Bosons with frustrated hopping on the triangular lattice at filling 2/3

Each site of the infinite triangular lattice holds any number of bosons, n = b†b. A site has 6 neighbours.
H = Σ_⟨ij⟩ K_ij + Σ u_i, with K_ij = b_i†b_j + h.c. and u = 8n(n − 1).
Bound e, the lowest energy per site at mean density ⟨n⟩ = 2/3.

Bounds and percentage ranges are rounded outwards (lower ends down, upper ends up). Gaps and other percentages come from the printed numbers.

Anderson's bound writes H as a sum of overlapping cluster Hamiltonians h, each at least its lowest level. A chemical potential handles the density: replacing u by v = u + 0.42n shifts e by 0.28. Each h conserves N = Σ n, so small N can be diagonalized (levels at or near the minimum are rounded down, to certified floors). For the tail of large N, h is bounded by a sum of one-site floors, since ±K_ij ≤ n_i + n_j.
A bond has h = K₁₂ + (1/6)(v₁ + v₂). On |0, 2⟩, |1, 1⟩, |2, 0⟩ it is [421/150, √2, 0; √2, 0.14, √2; 0, √2, 421/150]. For N = 0…2 the lowest levels are 0, −0.9301, −0.9304. For whole n the floor is (4/3)n² − (679/300)n ≥ 2n − 479/150 on each end, so h ≥ 2N − 479/75, which is at least −0.3867 from N = 3 on. So e ≥ −0.28 + 3 × (−0.9304) ≥ −3.072.

Trial states bound e from above. The best Gutzwiller product of one-site states that was found has probabilities P(0), P(1), … ≈ 0.349, 0.636, 0.015, <0.001, … with |⟨b⟩| = 0.61; its phases are optimized over a 3-site cell. From its unrounded amplitudes, on-site energy 0.245 and hopping −1.121 give e ≤ −0.876. Products of clusters of 2 sites, holding 1/6 of the bonds, give −0.895. Those of 3 sites, holding 1/3 of the bonds, give −0.913.

In the table, a cluster's bonds first have equal weights within a class, each with its share of its ends. Then each u, n and bond gets its own weight. The chemical potential is optimized for every entry. Sectors up to the listed N are certified one by one. Gaps from the reweighted bounds to −0.913 are relative to T = 1.15, the size of the hopping energy in the cluster product.
clusters | sites | N ≤ | states in the largest sector | e ≥ (equal) | e ≥ (reweighted) | gap | seconds
bonds | 2 | 24 | 25 | −3.071 | −3.071 | 188% | 0.08
pairs of adjacent bonds | 3 | 5 | 21 | −2.976 | −2.965 | 178% | 0.05
triangles | 3 | 5 | 21 | −1.302 | −1.302 | 34% | 0.02
two triangles on one bond | 4 | 7 | 120 | −1.624 | −1.210 | 26% | 0.1

Once averaged over the lattice's symmetries, a state has the same ⟨n⟩, ⟨u⟩ and ⟨K⟩ throughout each class, and reweighting exploits that. The optimum of the equally weighted two triangles on one bond has these uncertified averages:
part | averages | its best share of the class's u or K
α: 2 sites of degree 2 | ⟨n⟩ = 0.68, ⟨u⟩ = 0.67 | 0.38
β: 2 sites of degree 3 | ⟨n⟩ = 0.66, ⟨u⟩ = 0.15 | 0.62
4 bonds α–β | ⟨K⟩ = −0.96 | 0.67
1 bond β–β | ⟨K⟩ = 0.54 | 0.33
After reweighting, ⟨u⟩ = 0.25 on sites and ⟨K⟩ = −0.49 on bonds. Leaving the weights of n, of u or of the bonds unoptimized gives −1.230, −1.211 or −1.559. With all weights free, also making equivalent sites agree on every P(n) up to n = 4 adds nothing visible. At the reweighted optimum (−1.210) the 4-site cluster has N = 2 and 3 with weights 0.33 and 0.67, and P(n) ≈ 0.349, 0.635, 0.016, <0.001, … on a site of degree 3, against 0.348, 0.637, 0.015, <0.001, … in the cluster product. Thus −1.210 ≤ e ≤ −0.913, and the Gutzwiller bound is too high by 3.2% to 30% of T.

With the hopping scaled by s, using reweighted two triangles on one bond:
s | e ≥ | Gutzwiller e ≤ | its largest |⟨b⟩|
1/4 | −0.245 | −0.177 | 0.50
1/2 | −0.532 | −0.380 | 0.54
3/4 | −0.857 | −0.612 | 0.57
5/4 | −1.587 | −1.172 | 0.65
3/2 | −1.982 | −1.499 | 0.67
2 | −2.812 | −2.226 | 0.72
As e is concave in s, the true hopping energy at s = 1 is at least (−2.812 + 0.913)/1 = −1.899 and at most (−0.913 + 0.245)/0.75 < −0.890.